Spin-3/2 Ising model on the garnet lattice, with J₁, J₂, h and D

The infinite garnet lattice has sites (0,2,−3), (−1,0,−2), (3,0,−2), (0,−2,−1), (2,−3,0), (−2,−1,0), (2,1,0), (−2,3,0), (0,2,1), (−3,0,2), (1,0,2), (0,−2,3), repeated with periods (4,4,4), (4,−4,4) and (−4,4,4), with metric R² = x² + y² + z². Each site has a doubled spin S = ±1 or ±3, and H = Σ J SᵢSⱼ + Σ D Sᵢ² − Σ h Sᵢ, counting each pair once, with couplings labelled by symmetry class.

class | R² | example | pairs per site
1 | 6 | (2,1,0) to (0,2,1) | 2
2 | 14 | (−2,−1,0) to (0,2,1) | 4

Bound the ground-state energy per site, E₀, for (J₁, J₂, h, D) = (3, −1, 10, 3), (3, −1, 24, 3) and (4, −4, 6, 11).

With spatial averages M = ⟨S⟩, Q = ⟨S²⟩ and C = ⟨SᵢSⱼ⟩, the energy per site is E = 2J₁C₁ + 4J₂C₂ − hM + DQ. An inequality that holds in every state of a small cluster can be averaged over all the cluster's symmetry images. That makes it a linear constraint on these moments in any configuration, periodic or not. Below, a, b, c, … are the values on a cluster's sites, in order, and brackets give the classes of their pairs. Each step adds a constraint that the last optimum violates, and minimizes E again. The steps were picked from a wider search, with the final certificate known.

For (3, −1, 10, 3), E = −10M + 3Q + 6C₁ − 4C₂. Term by term, E ≥ −117 at the moments (M, Q, C₁, C₂) = (3, 1, −9, 9).
On the site a (2,1,0), ⟨(a−2)²⟩ = 4 − 4M + Q ≥ 1, as the sum is odd, so L₁ = 3 − 4M + Q ≥ 0. It was −8 at the last optimum; now linear programming gives E ≥ −97 at (1, 1, −9, 9).
On (2,1,0), (0,2,1) [in class 1], (a+b−1)² ≥ 1 gives L₂ = −2M + Q + C₁ ≥ 0. It was −10; now E ≥ −63 at (0, 9, −9, 9).
On the triangle a (−2,−1,0), b (0,2,1), c (1,0,2) [bc in class 1; ab, ac in 2], (b+c−a)² ≥ 1 gives L₃ = −1 + 3Q + 2C₁ − 4C₂ ≥ 0. It was −28; now E ≥ −41 at (3, 9, −3, 5).
On the sites of L₂, −3a − 3b + ab ≥ −9 in all 4² states, so L₄ = 9 − 6M + C₁ ≥ 0. It was −12; now E ≥ −35 at (0, 9, −9, 2).
On (2,1,0), (0,2,1), (1,0,2) [all pairs in class 1], (a+b+c−2)² ≥ 1 gives L₅ = 1 − 4M + Q + 2C₁ ≥ 0. It was −8; now E ≥ −21 at (1, 9, −3, 5).
On the octahedron a (−1,0,−2), b (0,−2,−1), c (−2,−1,0), d (2,1,0), e (0,2,1), f (1,0,2), add these lines, whose means follow the arrows:
  −12(a + b + c + d + e + f) → −72M
  3(a² + b² + c² + d² + e² + f²) → 18Q
  6(ab + ac + bc + de + df + ef) → 36C₁
  −8(ad + ae + bd + bf + ce + cf) → −48C₂
Over 4⁶ states the least sum is −162, so L₆ = 27 − 12M + 3Q + 6C₁ − 8C₂ ≥ 0. It was −16; now E ≥ −17 at (−1, 9, −7, 3).
On the sites of L₅, (a+b+c)² ≥ 1 gives L₇ = −1 + 3Q + 6C₁ ≥ 0. It was −16; now E ≥ −43/3 at (1/3, 19/3, −3, 3).
The certificate is E + 43/3 = L₅ + (1/2)L₆ + (1/6)L₇, in which no term is negative. From above, a search of periodic cells suggests S = −3 where 3x + y ≡ 1, 3 mod 8; S = +3 for 5, 7; otherwise S = +1 (12-site cell). Per cell SᵢSⱼ sums to −72 over 24 and 144 over 48 pairs, which matches the optimum, so E₀ = −43/3.
Relative to the ordering energy (a uniformly random configuration’s energy minus this one’s), 15 + 43/3 = 88/3, the gap went 350%, 282%, 166%, 91%, 70%, 23%, 9.1%, 0, and dropping one constraint reopens it to 11% (L₅), 23% (L₆) or 9.1% (L₇). For general couplings the multipliers are (D − J₁)/2 on L₃, (6J₂ + h + 3D − 3J₁)/4 on L₅, (J₁ − 2J₂ − D)/4 on L₆ and (6J₁ − h − 2D)/12 on L₇. Varying D alone, the proof holds for 3 ≤ D ≤ 4.

For (3, −1, 24, 3), E = −24M + 3Q + 6C₁ − 4C₂. With L₁ to L₇, E ≥ −35 at (5/3, 11/3, 1, 3).
On the sites of L₂, (a+b−3)² ≥ 1 gives L₈ = 4 − 6M + Q + C₁ ≥ 0. It was −4/3; now E ≥ −33 at (2, 5, 3, 9/2).
On the sites of L₆, add:
  −6(a + b + c + d + e + f) → −36M
  a² + b² + c² + d² + e² + f² → 6Q
  2(ab + ac + bc + de + df + ef) → 12C₁
  −2(ad + ae + bd + bf + ce + cf) → −12C₂
Over 4⁶ states the least sum is −54, so L₉ = 9 − 6M + Q + 2C₁ − 2C₂ ≥ 0. It was −1; now E ≥ −31 at (2, 5, 3, 4).
On the sites of L₅, (a+b+c−6)² ≥ 1 gives L₁₀ = 35 − 36M + 3Q + 6C₁ ≥ 0. It was −4; now E ≥ −89/3 at (7/3, 19/3, 5, 17/3).
The certificate is E + 89/3 = 2L₉ + (1/3)L₁₀. Take S = −1 at (−1,0,−2), (5,0,2); S = +1 at (2,1,0), (−2,3,0), (0,2,1), (0,−2,3); otherwise S = +3, with periods (4,4,4), (4,−4,4), (−4,4,4) (12-site cell). Per cell SᵢSⱼ sums to 40 over 24 and 176 over 48 pairs, and the moments are (5/3, 5, 5/3, 11/3), so E₀ = −89/3.
Relative to the ordering energy, 15 + 89/3 = 134/3, the gap went 12%, 7.5%, 3.0%, 0, and dropping one constraint reopens it to 3.0% (L₉) or 3.0% (L₁₀).

For (4, −4, 6, 11), E = −6M + 11Q + 8C₁ − 16C₂. With L₁ to L₁₀, E ≥ −49/3 at (7/3, 19/3, 9, 9).
On (−2,−1,0), (0,2,1) [in class 2], (a−b+1)² ≥ 1 gives L₁₁ = Q − C₂ ≥ 0. It was −8/3; now E ≥ −11 at (5/3, 5, 3, 5).
On the sites of L₆, add:
  −12(a + b + c + d + e + f) → −72M
  5(a² + b² + c² + d² + e² + f²) → 30Q
  6(ab + ac + bc + de + df + ef) → 36C₁
  −8(ad + ae + bd + bf + ce + cf) → −48C₂
Over 4⁶ states the least sum is −86, so L₁₂ = 43 − 36M + 15Q + 18C₁ − 24C₂ ≥ 0. It was −8, but (13/9, 19/3, 11/3, 19/3) still reaches −11.
On a cluster of 5 sites, optimized weights (not listed), checked on all 4⁵ states, give L₁₃ = 2Q + C₁ − 3C₂ ≥ 0. It was −8/3; now E ≥ −17/3 at (1, 11/3, −1/3, 7/3).
The certificate is E + 17/3 = (3/2)L₃ + (1/6)L₁₂ + 2L₁₃. Take S = +3 where 2x + y + z ≡ 5, 7 mod 8; S = −1 for 1, 3; otherwise S = +1 (12-site cell). Per cell SᵢSⱼ sums to −8 over 24 and 112 over 48 pairs, which matches the optimum, so E₀ = −17/3.
Relative to the ordering energy, 55 + 17/3 = 182/3, the gap went 18%, 8.8%, 8.8%, 0, and dropping one constraint reopens it to 2.2% (L₃), 2.2% (L₁₂) or 8.8% (L₁₃). For general couplings the multipliers are (20J₁ − 8J₂ − 3h − 8D)/4 on L₃, (12J₂ + h + 6D − 6J₁)/4 on L₅, (J₁ − 2J₂ − D)/6 on L₁₂ and 4J₂ + h + 4D − 8J₁ on L₁₃. Varying D alone, the proof holds for 11 ≤ D ≤ 47/4.

The searches whose results were kept took 0.5 s.